Cutting planes from counting electrons and coupling spins: 7 electrons in 7 orbitals of V(O)H₃⁻

V(O)H₃⁻, tetrahedral at the metal. Bond lengths in Å: V–O 1.64; V–H4 1.68. We keep 7 electrons in 7 localized ROHF/def2-SVP orbitals of the doublet, and freeze the other 28. Filled in the mean field: 1 = σ(V–O), 2 = π(V–O), 3 = σ(V–H4). Half filled: 4 = d(V). Empty: 5 = d′(V), 6 = σ*(V–O), 7 = σ*(V–H4).

H = Σ h_pq E_pq + ½ Σ (pq|rs)(E_pq E_rs − δ_qr E_ps), where E_pq = a_p†a_q + b_p†b_q, and a and b annihilate up and down electrons. Our bounds are for this finite model, defined by these rounded integrals, with h_pq = h_qp, (pq|rs) = (qp|rs) = (rs|pq) and all others zero. Repulsion integrals under 15 were replaced by their mean field. All energies are in millihartree.
h11 = −3436, h22 = −2856, h33 = −2115, h44 = −2588, h55 = −2514, h66 = −2227, h77 = −2040, h13 = −18, h16 = 138, h17 = −10, h23 = 30, h25 = −9, h27 = −51, h35 = 111, h36 = 50, h37 = −177, h57 = −49, h67 = 360
(11|11) = 777, (11|22) = 611, (11|33) = 255, (11|44) = 425, (11|55) = 425, (11|66) = 468, (11|77) = 381, (22|22) = 628, (22|33) = 229, (22|44) = 340, (22|55) = 350, (22|66) = 380, (22|77) = 333, (33|33) = 539, (33|44) = 362, (33|55) = 345, (33|66) = 299, (33|77) = 362, (44|44) = 748, (44|55) = 654, (44|66) = 506, (44|77) = 482, (55|55) = 661, (55|66) = 483, (55|77) = 464, (66|66) = 450, (66|77) = 393, (77|77) = 410
(12|12) = 54, (16|16) = 115, (17|17) = 23, (25|25) = 27, (27|27) = 37, (37|37) = 75, (45|45) = 24, (46|46) = 16, (47|47) = 15, (56|56) = 16, (57|57) = 16, (67|67) = 37
(11|16) = −124, (11|17) = 30, (11|25) = 31, (11|27) = 43, (11|35) = −20, (11|37) = 51, (11|57) = 23, (11|67) = −79, (22|16) = −113, (22|17) = 37, (22|25) = 54, (22|27) = 69, (22|35) = −16, (22|37) = 36, (22|57) = 23, (22|67) = −49, (33|16) = 42, (33|17) = −20, (33|25) = −25, (33|27) = −21, (33|36) = −34, (33|37) = −85, (33|57) = −22, (44|16) = 112, (44|17) = −56, (44|23) = −26, (44|25) = −56, (44|27) = −62, (44|35) = −40, (44|36) = −15, (44|37) = 87, (44|67) = −98, (55|13) = −15, (55|16) = 94, (55|17) = −52, (55|23) = −21, (55|25) = −58, (55|27) = −52, (55|35) = −41, (55|36) = −19, (55|37) = 80, (55|67) = −96, (66|16) = 31, (66|17) = −26, (66|23) = −17, (66|25) = −20, (66|27) = −18, (66|35) = −20, (66|37) = 54, (66|67) = −80, (77|16) = 48, (77|17) = −29, (77|25) = −25, (77|27) = −31, (77|35) = −15, (77|36) = −23, (77|37) = 21, (77|67) = −59
(12|26) = −16, (16|17) = −43, (16|25) = −43, (16|27) = −49, (16|37) = 17, (16|67) = −17, (17|25) = 18, (17|27) = 21, (25|27) = 25, (35|37) = −20, (37|67) = −31

How far can a lower bound on the energy E of the lowest doublet be raised by linear inequalities that can be derived by hand, with no new matrix conditions? The variational 2-RDM (two-electron reduced density matrix) lower bound, or bootstrap, is a semidefinite program. Its unknowns are the one- and two-body moments (expectation values), and it minimizes ⟨H⟩ under conditions that the true state meets. The moments that it finds, the minimizer, need not be those of any state. They can be taken real, and averaged over spin rotations and the changes of orbitals' signs that leave H unchanged. For an open shell, averaging over rotations makes the program smaller but the bound weaker. We start with the sum rules ⟨N⟩ = 7, ⟨E_pq N⟩ = 7⟨E_pq⟩ and ⟨S²⟩ = ¾, and with ⟨O†O⟩ ≥ 0 for every O that removes two electrons (the P condition), adds two (Q) or moves one (G). At each step we try several further conditions, and keep the cheapest that gains at least two thirds as much as the best.

For orbital 1, say, α1 = a1†a1, β1 = b1†b1, α1′ = 1 − α1, n1 = E11, m1 = 2 − n1, q1 = n1 − 1, S1 is its spin, and z1, s1 and d1 project on zero, single and double occupation. A configuration lists the number of electrons in each orbital. The upper bound comes from a truncated configuration-interaction (CI) trial state, here CISDT (up to three electrons moved from 2221000), at −10970.595. Its main configurations, with their weights rounded down, are 2221000 95.4%, 2121100 1.0%, 1121110 0.72%, 2201002 0.51%, 1121011 0.50%, 0221020 0.45%. We build several such states with the help of full CI, which is affordable here, and pick one with a small error. Full CI also guides the search, by showing how much is left to gain. Numbers are computed in floating point unless they are called proved. Proved bounds are rounded outwards. Unproved energies and gains can be off by 1 in their last digit, as we round them so that they add up. Working uses the printed numbers, an expectation value given without working uses the unrounded moments, and a 0 may be a small number rounded.

Step 1. P, Q and G give −10974.504, which leaves a gap of 3.909. We show a few of the moments, rounded, in units of 10⁻⁴. We mostly pick ones that differ a lot from the trial state's, or that a test below depends on.
moment | meaning | trial state | minimizer
d7 | σ*(V–H4) doubly occupied | 70 | 101
n5 | electrons in d′(V) | 255 | 479
m3n6 | holes in σ(V–H4) times electrons in σ*(V–O) | 12 | 170
q4n5 | excess electrons in d(V) times electrons in d′(V) | 0 | −160
S1·S4 | spin correlation of σ(V–O) and d(V) | −2 | −126
S4·S7 | spin correlation of d(V) and σ*(V–H4) | 2 | 59
E73² | a pair from σ(V–H4) to σ*(V–H4) | −1405 | −1658
Against the trial state, the minimizer changes the terms of H that move no electrons by +8.09. Among the others, it saves most on moving a pair from σ(V–H4) to σ*(V–H4) (−1.90), then two electrons from σ(V–O) and π(V–O) to σ*(V–O) and σ*(V–H4) (−1.31), then an electron from σ(V–O) to σ*(V–O) (−1.23).

To find the numbered tests, we scan thousands of simple inequalities at the minimizer, and pick a few that it breaks, favouring short ones with a large estimated gain.

(1) The spin of d(V) can couple to σ*(V–H4) only while that holds one electron, and S4·S7 is −¾ in a singlet and ¼ in a triplet. So S4·S7 ≤ ¼ s7.
⟨¼ s7 − S4·S7⟩ = ¼(93) − 59 ≈ −36, which is impossible. The trial state gives 34. Mixing in 36/70 ≈ 51% of the trial state would repair it, so alone it can close at most that much of the gap.

(2) X = α1′ + α2′ + α3′ − α6 − α7 takes integer values, so X(X − 1) ≥ 0.
⟨½X(X − 1)⟩ = ⟨α6 + α7 + α1′α2′ + α1′α3′ − α1′α6 − α1′α7 + α2′α3′ − α2′α6 − α2′α7 − α3′α6 − α3′α7 + α6α7⟩ = 159 + 148 + 48 + 45 − 149 − 64 + 25 − 58 − 88 − 49 − 95 + 50 = −28, which is impossible. The trial state gives 0.1.

(3) X = q4 + n5, the electrons in d(V) and d′(V) less 1, takes integer values, so X² ≥ X.
⟨X⟩ = ⟨q4 + n5⟩ = −89 + 479 = 390
⟨X²⟩ = ⟨1 + n5 − s4 + 2 d5 + 2 q4n5⟩ = 10000 + 479 − 9904 + 2(33) + 2(−160) = 321
⟨½X(X − 1)⟩ = ½(321) − ½(390) = −34.5, which is impossible. The trial state gives 15.3. So alone it can close at most 34.5/49.8 ≈ 69% of the gap.

A condition's cost is its number of Lagrange multipliers: one for an equation or inequality, and r(r + 1)/2 for each spin block with r rows, which makes 3724 for P, Q and G. Its gain is the rise in the bound when we add it and solve again.
condition | cost | gain
(1) alone | 1 | 0.084
(2) alone | 1 | 0.232
(3) alone | 1 | 0.076
(3) for every choice of orbitals | 21 | 0.076
(1) for every choice of orbitals | 42 | 0.138
We keep (2) alone, and the gap falls to 3.677.

Step 2.
moment | meaning | trial state | minimizer
z3 | σ(V–H4) empty | 61 | 91
S1·S4 | spin correlation of σ(V–O) and d(V) | −2 | −163
S4·S6 | spin correlation of d(V) and σ*(V–O) | 2 | 71
S4·S7 | spin correlation of d(V) and σ*(V–H4) | 2 | 64
E73² | a pair from σ(V–H4) to σ*(V–H4) | −1405 | −1653

(4) The spin of σ(V–H4) can't pair fully with d′(V), σ*(V–O) and σ*(V–H4) at once. They have spin j ≤ 3/2, and its product with a spin ½ is at least −(j + 1)/2. So S3·(S5 + S6 + S7) ≥ −(5/4) s3.
⟨(5/4) s3 + S3·S5 + S3·S6 + S3·S7⟩ = (5/4)(28) + (−35) + (−14) + (−13) = −27, which is impossible. The trial state gives 9.3. So alone it can close at most 27/36.3 ≈ 74% of the gap.

(5) The spin of d(V) can couple to σ*(V–O) only while that holds one electron. So S4·S6 ≤ ¼ s6.
⟨¼ s6 − S4·S6⟩ = ¼(189) − 71 = −23.75, which is impossible. The trial state gives 38. So alone it can close at most 23.75/61.75 ≈ 38% of the gap.

(6) W = S2·S7 − 2 S4·S7 vanishes unless σ*(V–H4) has an unpaired electron. If only orbital 2 has one too, W ≥ −¾, and if only 4 has, W ≥ −½. If both have, W is −¼ in the quartet and ¼ ± ½√7 in the doublets. So, rounding down, W ≥ −(9/8) s7.
⟨(9/8) s7 + S2·S7 − 2 S4·S7⟩ = (9/8)(103) + (−55) − 2(64) ≈ −67, which is impossible. The trial state gives 106. So alone it can close at most 67/173 ≈ 39% of the gap.

condition | cost | gain
(4) alone | 1 | 0.023
(5) alone | 1 | 0.054
(6) alone | 1 | 0.067
(1) alone | 1 | 0.088
(4), (5) and (6) | 3 | 0.145
(5) for every choice of orbitals | 42 | 0.188
(1) for every choice of orbitals | 42 | 0.188
(6) for every choice of orbitals | 210 | 0.158
We keep (4), (5) and (6), and the gap falls to 3.532.

Step 3.
moment | meaning | trial state | minimizer
n5 | electrons in d′(V) | 255 | 462
z1 | σ(V–O) empty | 69 | 78
S1·S4 | spin correlation of σ(V–O) and d(V) | −2 | −153
S2·S3 | spin correlation of π(V–O) and σ(V–H4) | 0 | 19
E73² | a pair from σ(V–H4) to σ*(V–H4) | −1405 | −1618

(7) W = 2 S1·S6 + S1·S4 vanishes unless σ(V–O) has an unpaired electron. If only orbital 6 has one too, W ≥ −3/2, and if only 4 has, W ≥ −¾. If both have, W is ¾ in the quartet and −¾ ± ½√3 in the doublets. So, rounding down, W ≥ −(13/8) s1.
⟨(13/8) s1 + 2 S1·S6 + S1·S4⟩ = (13/8)(174) + 2(−116) + (−153) ≈ −102, which is impossible. The trial state gives 51. So alone it can close at most 102/153 ≈ 67% of the gap.

(8) The spin of π(V–O) can couple to σ(V–H4) only while that holds one electron. So S2·S3 ≤ ¼ s3.
⟨¼ s3 − S2·S3⟩ = ¼(30) − 19 = −11.5, which is impossible. The trial state gives 4.5. So alone it can close at most 11.5/16 ≈ 72% of the gap.

condition | cost | gain
(7) alone | 1 | 0.004
(8) alone | 1 | 0.023
(1) alone | 1 | 0.018
(8) for every choice of orbitals | 42 | 0.048
(1) for every choice of orbitals | 42 | 0.048
(7) for every choice of orbitals | 210 | 0.005
We keep (8) for every choice of orbitals, and the gap falls to 3.484.

One more scan finds no promising inequality that differs much from the earlier tests, so we stop.

Erdahl's T1 condition is ⟨O†O + OO†⟩ ≥ 0 for any sum O of products of three annihilators. The three-body terms cancel. T2 is like T1, but for products of a creator followed by two annihilators. T2′ extends T2 by letting each of its two squares add its own single annihilators, on any of the same orbitals, to O.
These three additions cost 46, and close 11% of the gap. Leaving out each addition in turn would lose 0.283, 0.005 and 0.048. For comparison, P, Q and G would leave 1.182 with all of T1 at a cost of 6958, or 0.456 with all of T2′ at a cost of 74781. On top of all of T2′, our inequalities would add next to nothing.

For the member of the multiplet with Sz = S, which S₊ annihilates, instead of the average over rotations, P, Q and G alone would cost 10675 and leave an energy gap of 2.765.

For the conditions that we kept, the Lagrange multipliers write H as a constant plus terms with nonnegative expectation values (a sum-of-squares certificate, too long to print). Rounding them and the trial state, checking in exact arithmetic and rounding the result outwards proves −10974.079 ≤ E ≤ −10970.594.
Evaluating the certificate in the trial state shows where the remaining gap is, rounded so as to add up: 0.393 in P, 0.513 in Q, 2.330 in G, 0.001 in (2), 0.068 in (4), (5) and (6) and 0.179 in (8) for every choice of orbitals. Full CI gives −10970.855, so 0.260 of the gap is the trial state's own error.